Relaxation rate of a birth–death process with self-repressed production

A count n = 0, 1, 2, … rises by one at rate b(n) = 4/(n + 3) (self-repressed production) and falls by one at rate d(n) = 0.5n + 40n/(n² + 1) (decay + substrate-inhibited removal). Bound the generator's gap Δ, with no cut-off on n.

Bounds are rounded outwards (lower ones down, upper ones up), and the constant B in Hardy's inequality is rounded up. Percentages come from the printed bounds.

For any observable f, the differences f(n+1) − f(n) decay under a tridiagonal matrix whose row n is −d(n), a(n) = b(n) + d(n+1), −b(n+1). Constants drop out, so its lowest level is Δ. A positive trial vector with successive ratios v(n) gives Chen's Barta-type bound Δ ≥ inf κ(n), κ = a(n) − d(n)/v(n−1) − b(n+1)v(n).
With v = 1, κ = (n⁶ + 9n⁵ − 43n⁴ − 577n³ − 1364n² − 346n + 1000)/[2(n + 3)(n + 4)(n² + 1)(n² + 2n + 2)], and runs 125/6, −3.3, −101/30, −1.99, −1.15, −0.650, …. Its least value is at n = 2, and gives no bound.
With v = 3, κ = (2n⁷ + 21n⁶ + 197n⁵ + 1165n⁴ + 2421n³ + 1536n² + 2466n + 2712)/[6(n + 3)(n + 4)(n² + 1)(n² + 2n + 2)], and runs 113/6, 263/30, 199/30, 5.86, 5.46, 5.26, 5.18, 5.20, 5.28, …. Its least value is at n = 6, so Δ ≥ 5.18.

From π(n+1)/π(n) = b(n)/d(n+1), the equilibrium π runs 0.935, 0.061, 0.0036, …, with median 0. Hardy's inequality gives Δ ≥ 1/(4B), where B is the largest product of a tail's probability and the resistance Σ1/(πb) between it and the median. From the unrounded π, the largest is 8.36×10⁻¹¹ × 1.46×10⁹ for n ≥ 8. So Δ ≥ 1/(4 × 0.123) ≥ 2.03.

To force κ ≥ x, take p(n) = b(n+1)v(n) from the pivots p(n) = a(n) − x − b(n)d(n)/p(n−1). Long values of b, d and a are shown to five digits, but used unrounded:
n | b | d | a | p at x = 5.9, rounded down | at 6, up
0 | 4/3 | 0 | 131/6 | 15.9 | 15.9
1 | 1 | 20.5 | 18 | 10.8 | 10.8
2 | 0.8 | 17 | 14.3 | 7.14 | 7.05
3 | 2/3 | 13.5 | 616/51 | 4.91 | 4.81
4 | 4/7 | 194/17 | 1959/182 | 3.53 | 3.41
5 | 0.5 | 265/26 | 739/74 | 2.64 | 2.5
6 | 4/9 | 351/37 | 859/90 | 2.04 | 1.86
7 | 0.4 | 9.1 | 606/65 | 1.63 | 1.37
8 | 4/11 | 116/13 | 8347/902 | 1.36 | 0.886
9 | 1/3 | 729/82 | 2816/303 | 1.21 | −0.0509
10 | 4/13 | 905/101 | 9.4142 | 1.23 | –
11 | 2/7 | 1111/122 | 1948/203 | 1.58 | –
12 | 4/15 | 270/29 | 5011/510 | – | –
As p(11) ≥ 3b(12), continue with v = 3. Then κ(12 + j) − 5.9 ≥ (5j⁷ + 384j⁶ + 12224j⁵ + 206746j⁴ + 1965381j³ + 10043130j² + 22436850j + 6393000)/[15(j + 16)(j + 15)(j² + 24j + 145)(j² + 26j + 170)] ≥ 0, so Δ ≥ 5.9. The pivot −0.0509 shows that a finite block has a level at or below 6, so Δ ≤ 6.

The same two tests, with x optimized:
pivots kept | tail v | Δ ≥ | Δ ≤ | width over the best upper bound | seconds
2 | 3 | 5.18 | 15.1 | 167% | 0.4
4 | 3 | 5.18 | 9.24 | 69% | 0.4
6 | 3 | 5.18 | 7.10 | 32% | 0.4
9 | 3 | 5.40 | 6.10 | 12% | 0.4
11 | 3 | 5.76 | 5.949 | 3.2% | 0.4
13 | 19/7 | 5.92317 | 5.9249 | 0.029% | 0.4
15 | 19/8 | 5.92321 | 5.92326 | <0.001% | 0.4

So 5.92321 ≤ Δ ≤ 5.92326, a width of under 0.001% of the upper bound. Hardy reaches 34% of that bound, and v = 3 reaches 87%. The test function n has ⟨b⟩/Var n ≈ 1.31/0.0726, about 3.05 times that bound (uncertified).